Where Temple's bound loses for ¹Σg⁺, ³Σu⁺ and ¹Σu⁺ in Li₂He₂⁸⁺ (line, R = 1 bohr)

Two electrons move in the continuum around fixed nuclei: Li(1), He(1), He(2) and Li(2) lie on a line in that order, with spacing R, where R = 1. In atomic units Ĥ = h₁ + h₂ + 1/r₁₂, with h = −∇²/2 − 3/r_Li(1) − 2/r_He(1) − 2/r_He(2) − 3/r_Li(2). Energies omit the nuclear repulsion, 4/1 + 2·6/1 + 2·6/2 + 9/3 = 25. The point group is D∞h, of whose rotations about the z axis only multiples of 45° are used to sort the states. In each of the sectors ¹Σg⁺ (totally symmetric), ³Σu⁺ (transforming like z) and ¹Σu⁺, the levels are E₀ ≤ E₁ ≤ …, with each multiplet counted once. How is a trial function's residual spread over kinetic energy, and what does weighting it gain?

Bounds are rounded outwards (lower ones and ρ down, upper ones up), and gaps and percentages come from the printed numbers. Gaps, w and w·m are rounded up, and shares of ‖r‖² down.

Certified lower bounds on the levels of h include −9.159 (1σg), −8.797 (1σu), −7.655 (2σg) and −6.073 (2σu). Their sums bound the levels of Ĥ, as the repulsion is positive. Bazley's projection, 1/r₁₂ ≥ (Q r₁₂ Q)⁻¹ with Q spanned by the pairs of 33 orbitals, restores part of it:

sector | some low configurations without repulsion | Bazley's E₀ ≥ | Bazley's E₁ ≥
¹Σg⁺ | (1σg)² −18.318, (1σu)² −17.594, 1σg 2σg −16.814 | −17.582 | −16.624
³Σu⁺ | 1σg 1σu −17.956, 1σu 2σg −16.452, 1σg 2σu −15.232 | −17.477 | −15.828
¹Σu⁺ | 1σg 1σu −17.956, 1σu 2σg −16.452, 1σg 2σu −15.232 | −16.782 | −15.446

For a normalized ψ of K symmetrized correlated Gaussians, λ = ⟨Ĥ⟩ is an upper bound and r = (Ĥ − λ)ψ is the residual. If λ < ρ ≤ E₁, then (Ĥ − E₀)(Ĥ − ρ) ≥ 0, which gives Temple's E₀ ≥ λ − ‖r‖²/(ρ − λ). Even with half its kinetic energy, h is certified to stay above −16.6. So with T the electrons' kinetic energy and any s > 0, Ĥ + c ≥ (T + s)/2 for c = 33.2 + s/2. Dividing the product by Ĥ + c discounts the residual's short wavelengths, and gives the weighted bound E₀ ≥ λ − μ(ρ + c)/(ρ − λ) for a certified μ ≥ 2⟨r|(T + s)⁻¹|r⟩. Both norms are rounded up far enough to cover the rounding of λ.

Both norms come from m(t) = ⟨r|exp(−tT)|r⟩, in which kinetic energies above about 1/t are damped: ‖r‖² = m(0), and μ must be at least 2∫exp(−st)m(t)dt over t > 0. That integrand is convex, so trapezoids overestimate it, and any μ ≥ Σ w·m will do. The weight w is exp(−st) times the lengths of the intervals beside t, with 2/s for the unbounded one. Each sector's first table has m for several bases, and that sum for the largest, all rounded up. Its second compares some smaller bases' gaps with their error, estimated by the height δ of their λ above the best one.

¹Σg⁺ has ρ = −16.624, s = 5 and c = 35.7:

t | m, K = 16 | m, K = 64 | m, K = 256 | w | w·m
0 | 15.1 | 3.08 | 0.447 | 1.00×10⁻⁶ | 4.47×10⁻⁷
1×10⁻⁶ | not computed | not computed | 0.0500 | 5.00×10⁻⁶ | 2.50×10⁻⁷
5×10⁻⁶ | not computed | not computed | 0.0172 | 1.90×10⁻⁵ | 3.27×10⁻⁷
2×10⁻⁵ | not computed | 0.844 | 0.00723 | 9.50×10⁻⁵ | 6.87×10⁻⁷
0.0001 | not computed | 0.339 | 0.00227 | 0.000480 | 1.09×10⁻⁶
0.0005 | 3.84 | 0.0986 | 0.000647 | 0.00190 | 1.23×10⁻⁶
0.002 | 1.50 | 0.0327 | 0.000223 | 0.00941 | 2.10×10⁻⁶
0.01 | 0.402 | 0.00763 | 5.19×10⁻⁵ | 0.0457 | 2.38×10⁻⁶
0.05 | 0.0698 | 0.00112 | 6.06×10⁻⁶ | 0.148 | 8.97×10⁻⁷
0.2 | 0.00643 | 0.000125 | 5.05×10⁻⁷ | 0.203 | 1.03×10⁻⁷

The sum is at most 9.52×10⁻⁶. With μ = 9.52×10⁻⁶ and λ = −17.564210 the gap is 9.52×10⁻⁶·19.076/0.940210 ≤ 0.000194, against Temple's 0.447/0.940210 ≤ 0.476. So E₀ ∈ [−17.564404, −17.564210].

K | λ | δ | ‖r‖² | μ | Temple gap/δ | weighted gap/δ
2 | −16.937 | 0.627 | 39.3 | 0.821 | 200 | 80
4 | −17.255 | 0.309 | 28.8 | 0.431 | 148 | 42
8 | −17.462 | 0.102 | 21.9 | 0.177 | 256 | 40
16 | −17.537 | 0.0272 | 15.1 | 0.0593 | 608 | 46

³Σu⁺ has ρ = −15.828, s = 5 and c = 35.7:

t | m, K = 16 | m, K = 64 | m, K = 256 | w | w·m
0 | 11.6 | 2.43 | 0.356 | 1.00×10⁻⁶ | 3.56×10⁻⁷
1×10⁻⁶ | not computed | not computed | 0.0189 | 5.00×10⁻⁶ | 9.45×10⁻⁸
5×10⁻⁶ | not computed | not computed | 0.00693 | 1.90×10⁻⁵ | 1.32×10⁻⁷
2×10⁻⁵ | not computed | 0.355 | 0.00275 | 9.50×10⁻⁵ | 2.62×10⁻⁷
0.0001 | 4.67 | 0.120 | 0.000998 | 0.000480 | 4.80×10⁻⁷
0.0005 | 2.11 | 0.0364 | 0.000359 | 0.00190 | 6.83×10⁻⁷
0.002 | 0.869 | 0.0115 | 0.000137 | 0.00941 | 1.29×10⁻⁶
0.01 | 0.224 | 0.00272 | 3.16×10⁻⁵ | 0.0457 | 1.45×10⁻⁶
0.05 | 0.0373 | 0.000365 | 3.23×10⁻⁶ | 0.148 | 4.79×10⁻⁷
0.2 | 0.00502 | 3.88×10⁻⁵ | 2.61×10⁻⁷ | 0.203 | 5.30×10⁻⁸

The sum is at most 5.28×10⁻⁶. With μ = 5.28×10⁻⁶ and λ = −17.4700786 the gap is 5.28×10⁻⁶·19.872/1.6420786 ≤ 0.0000639, against Temple's 0.356/1.6420786 ≤ 0.217. So E₀ ∈ [−17.4701425, −17.4700786].

K | λ | δ | ‖r‖² | μ | Temple gap/δ | weighted gap/δ
4 | −17.210 | 0.260 | 35.6 | 0.475 | 99 | 26
8 | −17.402 | 0.0681 | 21.6 | 0.129 | 202 | 24
16 | −17.455 | 0.0151 | 11.6 | 0.0324 | 472 | 26
32 | −17.4681 | 0.00198 | 5.71 | 0.00497 | 1758 | 30
64 | −17.46989 | 0.000189 | 2.43 | 0.000503 | 7831 | 32

¹Σu⁺ has ρ = −15.446, s = 10 and c = 38.2:

t | m, K = 16 | m, K = 64 | m, K = 256 | w | w·m
0 | 14.5 | 3.05 | 0.463 | 1.00×10⁻⁶ | 4.63×10⁻⁷
1×10⁻⁶ | not computed | not computed | 0.0643 | 5.00×10⁻⁶ | 3.22×10⁻⁷
5×10⁻⁶ | not computed | not computed | 0.0206 | 1.90×10⁻⁵ | 3.92×10⁻⁷
2×10⁻⁵ | not computed | 0.908 | 0.00844 | 9.50×10⁻⁵ | 8.02×10⁻⁷
0.0001 | not computed | 0.356 | 0.00267 | 0.000480 | 1.29×10⁻⁶
0.0005 | 3.93 | 0.101 | 0.000789 | 0.00190 | 1.50×10⁻⁶
0.002 | 1.50 | 0.0322 | 0.000282 | 0.00932 | 2.63×10⁻⁶
0.01 | 0.416 | 0.00768 | 6.93×10⁻⁵ | 0.0435 | 3.02×10⁻⁶
0.05 | 0.0711 | 0.00112 | 8.44×10⁻⁶ | 0.116 | 9.80×10⁻⁷
0.2 | 0.00894 | 0.000111 | 8.28×10⁻⁷ | 0.0474 | 3.93×10⁻⁸

The sum is at most 1.15×10⁻⁵. With μ = 1.15×10⁻⁵ and λ = −16.697585 the gap is 1.15×10⁻⁵·22.754/1.251585 ≤ 0.000210, against Temple's 0.463/1.251585 ≤ 0.370. So E₀ ∈ [−16.697795, −16.697585].

K | λ | δ | ‖r‖² | μ | Temple gap/δ | weighted gap/δ
1 | −15.485 | 1.21 | 28.2 | 1.27 | 598 | 612
2 | −16.025 | 0.673 | 30.2 | 0.726 | 78 | 42
4 | −16.370 | 0.328 | 28.1 | 0.493 | 93 | 37
8 | −16.592 | 0.106 | 21.2 | 0.181 | 175 | 34
16 | −16.669 | 0.0286 | 14.5 | 0.0556 | 415 | 36

At most 2.72 m(t) of ‖r‖² can lie at kinetic energies T < 1/t, so the rest lies higher. That share is shown for the largest basis, using a lower bound on its ‖r‖². The table also gives the factors by which the error and the two norms fall as K grows, and the enclosure's width relative to the ionization energy (the ion's ground energy, from a separate trial function, less this level's upper bound: −9.156 + 17.564 = 8.408 for ¹Σg⁺, −9.156 + 17.470 = 8.314 for ³Σu⁺, −9.156 + 16.697 = 7.541 for ¹Σu⁺).

sector | share of ‖r‖² | K | δ falls by | μ by | ‖r‖² by | width | seconds for the largest basis
¹Σg⁺ | 1 − 2.72·0.0172/0.446 ≥ 89% at T > 200000 | 4 → 16 | 11 | 7.3 | 1.9 | 0.0023% | 84
³Σu⁺ | 1 − 2.72·0.0189/0.355 ≥ 85% at T > 1000000 | 16 → 64 | 80 | 64 | 4.8 | 0.00077% | 92
¹Σu⁺ | 1 − 2.72·0.0206/0.462 ≥ 87% at T > 200000 | 4 → 16 | 11 | 8.9 | 1.9 | 0.0028% | 93